Quantum energy of scalar vibrations on the NbO net with two types of bond at T = 1/8

The infinite NbO net has sites A, B and C in each cell (r₁,r₂,r₃). With a bare letter meaning cell 0, the bonds of type 1 are the translates of A–B, A–B(−1,−1,0), A–C and A–C(−1,0,−1); those of type 2 are the translates of B–C(0,1,0) and B–C(0,0,−1). Each site has one displacement u, with mass 1 on A and 4 on B, C. Bonds have energy ½κ(u − u′)², with κ = 3 on type 1 and 1 on type 2. With ħ and Boltzmann's constant 1, bound W, the excess of the quantum over the classical mean energy per mode.

Bounds are rounded outwards (lower ones down, upper ones up), and the gaps between them come from the printed numbers.

W is the mean of g = T(y coth y − 1), y = 4√x, over the eigenvalues x = ω² of D, the matrix of force constants with each row divided by the mass of its site. As a sum of 2Tx/(x + ν²) over Matsubara frequencies ν, g(x) has derivatives of alternating sign. The absolute entries of D map the site weights (6, 1, 1) to (84, 23/2, 23/2), at most 14 times as much, so x ≤ 14.

Site A has four springs of 3 to mass 4, so Dᵢᵢ = 12 and (D²)ᵢᵢ = 12² + 4×9/4 = 153.
Each of the two sites B and C has two springs of 3 to mass 1 and two springs of 1 to mass 4, so Dᵢᵢ = 2 and (D²)ᵢᵢ = 2² + 2×9/4 + 2×1/16 = 69/8.

For k = 0, 1, …, the moments mₖ = ⟨xᵏ⟩ begin 1, 16/3, 227/4, 4247/6, 1739075/192, 3726349/32, 767658479/512, 4946865173/256. The means of (14 − x)xᵏ begin 26/3, 215/12, 260/3, 54527/64, 497239/48, 67043697/512.

A Gauss, Radau or Lobatto rule replaces the spectrum by a few weighted nodes with the same moments up to order K, fixing none, one or both ends of x's range as nodes. The others are the roots of a polynomial that is orthogonal under the weight which vanishes at those ends. The rule integrates a Hermite interpolant of g, whose remainder has one sign, so rules with a node at 0 give lower bounds and the others upper bounds.
K = 1: Lobatto gives (13/21) g(0) + (8/21) g(14), so W ≥ 0.665.
   Gauss gives g(16/3), so W ≤ 1.030.
K = 2: Radau gives 0.4988 g(0) + 0.5012 g(681/64), so W ≥ 0.754.
   Radau gives 0.7263 g(215/104) + 0.2737 g(14) ≈ 0.4314 + 0.4778, so W ≤ 0.910.
K = 3: Lobatto gives 0.3545 g(0) + 0.4042 g(208/43) + 0.2413 g(14) ≈ 0 + 0.394 + 0.421, so W ≥ 0.815.
   Gauss, from the roots of 4076x² − 58344x + 79855, gives 0.6621 g(1.533) + 0.3379 g(12.78) ≈ 0.327 + 0.562, so W ≤ 0.889.
K = 4: Radau, from the roots of 1277680x² − 18750176x + 29941499, gives 0.08179 g(0) + 0.586424 g(1.82343) + 0.3318 g(12.85) ≈ 0 + 0.3227 + 0.5532, so W ≥ 0.875.
   Radau, from the roots of 990960x² − 13434824x + 17864315, gives 0.6555 g(1.494) + 0.2425 g(12.06) + 0.1020 g(14) ≈ 0.319 + 0.391 + 0.178, so W ≤ 0.888.

Gaps are relative to the last row's midpoint, W ≈ 0.883, and some odd K are skipped.
K | W ≥ | W ≤ | gap/W
5 | 0.8782 | 0.8854 | 0.82%
6 | 0.8793 | 0.8839 | 0.52%
7 | 0.8810 | 0.8835 | 0.28%
8 | 0.88263 | 0.88341 | 0.088%
10 | 0.88278 | 0.88310 | 0.036%
12 | 0.882983 | 0.883062 | 0.0089%
14 | 0.882996 | 0.883027 | 0.0035%
16 | 0.8830154 | 0.8830239 | 0.00096%
These rules and 16 exact moments took 0.2 s. The Wigner–Kirkwood series begins 32/9 − 1816/45 + 2174464/2835 − 8904064/567 ≈ −14974, with growing terms. At K = 8, knowing only x ≤ 28 gives W ≤ 0.88344, and having no ceiling W ≤ 0.88347, which multiply the gap by 1.0 and 1.1.

Taking diagonal elements on B alone, with moments 1, 2, 69/8, 323/4, 126635/128, 816303/64, …, bounds its kinetic energy per coordinate: 0.3309036 ≤ ⟨p²/2m⟩ ≤ 0.3309075, where classically it is 1/16.